21 free fermions in a nonomino

· · A B ·
C D E F G
· H I · ·

A to I are unit squares. Spinless fermions fill the lowest 21 levels λₙ of the continuum −∇² in their union, which has hard walls. Bound each level and the total energy. Which level is sin πx sin πy?

Bounds are rounded outwards (lower ones down, upper ones up). Gaps and percentages come from the printed bounds.

With area 9, the Li–Yau bound on the sum is 2π×21²/9 ≥ 307.8. Cutting the region into rectangles, and freeing each side that isn't entirely wall, lowers every level. A rectangle's levels are π² times the sum of (half-waves/length)² along x and y:

piece | size | hard on | levels/π²
AB | 2×1 | left, right, top | (1/2)² + (1/2)² = 1/2; 1 + (1/2)² = 5/4; (1/2)² + (3/2)² = 5/2; (3/2)² + (1/2)² = 5/2; too high: 1 + (3/2)² = 13/4
C | 1×1 | left, bottom, top | (1/2)² + 1 = 5/4; too high: (3/2)² + 1 = 13/4
DEHI | 2×2 | bottom | 0 + (1/4)² = 1/16; (1/2)² + (1/4)² = 5/16; 0 + (3/4)² = 9/16; (1/2)² + (3/4)² = 13/16; 1 + (1/4)² = 17/16; 0 + (5/4)² = 25/16; 1 + (3/4)² = 25/16; (1/2)² + (5/4)² = 29/16; (3/2)² + (1/4)² = 37/16; 1 + (5/4)² = 41/16; (3/2)² + (3/4)² = 45/16; too high: 0 + (7/4)² = 49/16
FG | 2×1 | right, bottom | (1/4)² + (1/2)² = 5/16; (3/4)² + (1/2)² = 13/16; (5/4)² + (1/2)² = 29/16; (1/4)² + (3/2)² = 37/16; (3/4)² + (3/2)² = 45/16; too high: (7/4)² + (1/2)² = 53/16

Hard partitions raise every level:

piece | size | levels/π²
AB, FG | 2×1 | (1/2)² + 1 = 5/4; 1 + 1 = 2; (3/2)² + 1 = 13/4; (1/2)² + 2² = 17/4; 1 + 2² = 5; 2² + 1 = 5; too high: (3/2)² + 2² = 25/4
C | 1×1 | 1 + 1 = 2; 1 + 2² = 5; 2² + 1 = 5; too high: 2² + 2² = 8
DEHI | 2×2 | (1/2)² + (1/2)² = 1/2; (1/2)² + 1 = 5/4; 1 + (1/2)² = 5/4; 1 + 1 = 2; (1/2)² + (3/2)² = 5/2; (3/2)² + (1/2)² = 5/2; 1 + (3/2)² = 13/4; (3/2)² + 1 = 13/4; (1/2)² + 2² = 17/4; 2² + (1/2)² = 17/4; (3/2)² + (3/2)² = 9/2; 1 + 2² = 5; 2² + 1 = 5; too high: (3/2)² + 2² = 25/4

Crouzeix–Raviart levels μₙ on triangles of diameter at most h give 1/λₙ ≤ 1/μₙ + (0.1893h)² (Liu). This proves λ₂₄ ≥ 44.1, which lets the Lehmann–Goerisch method turn 23 piecewise polynomial Ritz functions into lower bounds. Level by level, there are four lower bounds and two upper ones:

n | ≥ cut | ≥ enclosing 5×3 box | ≥ Liu | ≥ Lehmann | ≤ Ritz | ≤ partitioned
1 | 0.61 | 1.49 | 3.54 | 3.5706 | 3.5707 | 4.94
2 | 3.08 | 2.67 | 5.40 | 5.4319 | 5.4320 | 12.34
3 | 3.08 | 4.64 | 9.75 | 9.8473 | 9.8474 | 12.34
4 | 4.93 | 4.78 | 10.07 | 10.1534 | 10.1535 | 12.34
5 | 5.55 | 5.96 | 11.14 | 11.2092 | 11.2093 | 12.34
6 | 8.01 | 7.41 | 14.35 | 14.4653 | 14.4655 | 19.74
7 | 8.01 | 7.93 | 15.16 | 15.2522 | 15.2523 | 19.74
8 | 10.48 | 10.26 | 15.32 | 15.4209 | 15.4210 | 19.74
9 | 12.33 | 10.70 | 19.60 | 19.7392 | 19.7393 | 19.74
10 | 12.33 | 10.96 | 20.66 | 20.9354 | 20.9356 | 24.68
11 | 15.42 | 11.44 | 21.76 | 21.9843 | 21.9844 | 24.68
12 | 15.42 | 13.42 | 23.74 | 24.0318 | 24.0320 | 32.08
13 | 17.88 | 14.25 | 25.74 | 26.0968 | 26.0970 | 32.08
14 | 17.88 | 15.30 | 28.59 | 28.9203 | 28.9207 | 32.08
15 | 22.82 | 16.18 | 28.63 | 28.9522 | 28.9527 | 32.08
16 | 22.82 | 17.94 | 28.90 | 29.2301 | 29.2305 | 41.95
17 | 24.67 | 18.59 | 32.89 | 33.4395 | 33.4405 | 41.95
18 | 24.67 | 19.12 | 33.55 | 34.0773 | 34.0785 | 41.95
19 | 25.29 | 19.73 | 37.44 | 38.0278 | 38.0321 | 41.95
20 | 27.75 | 20.44 | 38.60 | 39.3564 | 39.3615 | 44.42
21 | 27.75 | 21.09 | 40.04 | 40.8444 | 40.8523 | 49.35

Below, bracketing sums the cut and partitioned columns, and the finer Liu row and the last row sum theirs. The other rows are separate runs. Rows with a polynomial degree use Lehmann–Goerisch and Ritz, on meshes that are plain or graded towards the re-entrant corners. Liu's totals are compared with the last upper bound.

method | size | total ≥ | total ≤ | gap/upper | time
bracketing | 4 and 4 pieces | 310 | 573 | 46% | –
Liu, h = 0.35 | 400 edges | 395.2 | – | 16% | 70 ms
Liu, h = 0.088 | 6784 edges | 464.8 | – | 1.3% | 0.8 s
degree 2 | 113 functions | no bound, as Ritz value 23 is 46.87 | 502.9 | – | 9 ms
degree 3 | 277 functions | 449 | 474 | 5.3% | 30 ms
degree 3, graded | 685 functions | 459 | 473 | 3.0% | 50 ms
degree 5, graded | 3141 functions | 470.986 | 471.009 | 0.0049% | 0.2 s

The function sin πx sin πy vanishes on every grid line, so 2π² = 19.739… is an exact level. Only the enclosure of λ₉ contains it, so it is that level, and simple. It has 9 nodal domains, which is all that Courant's theorem allows.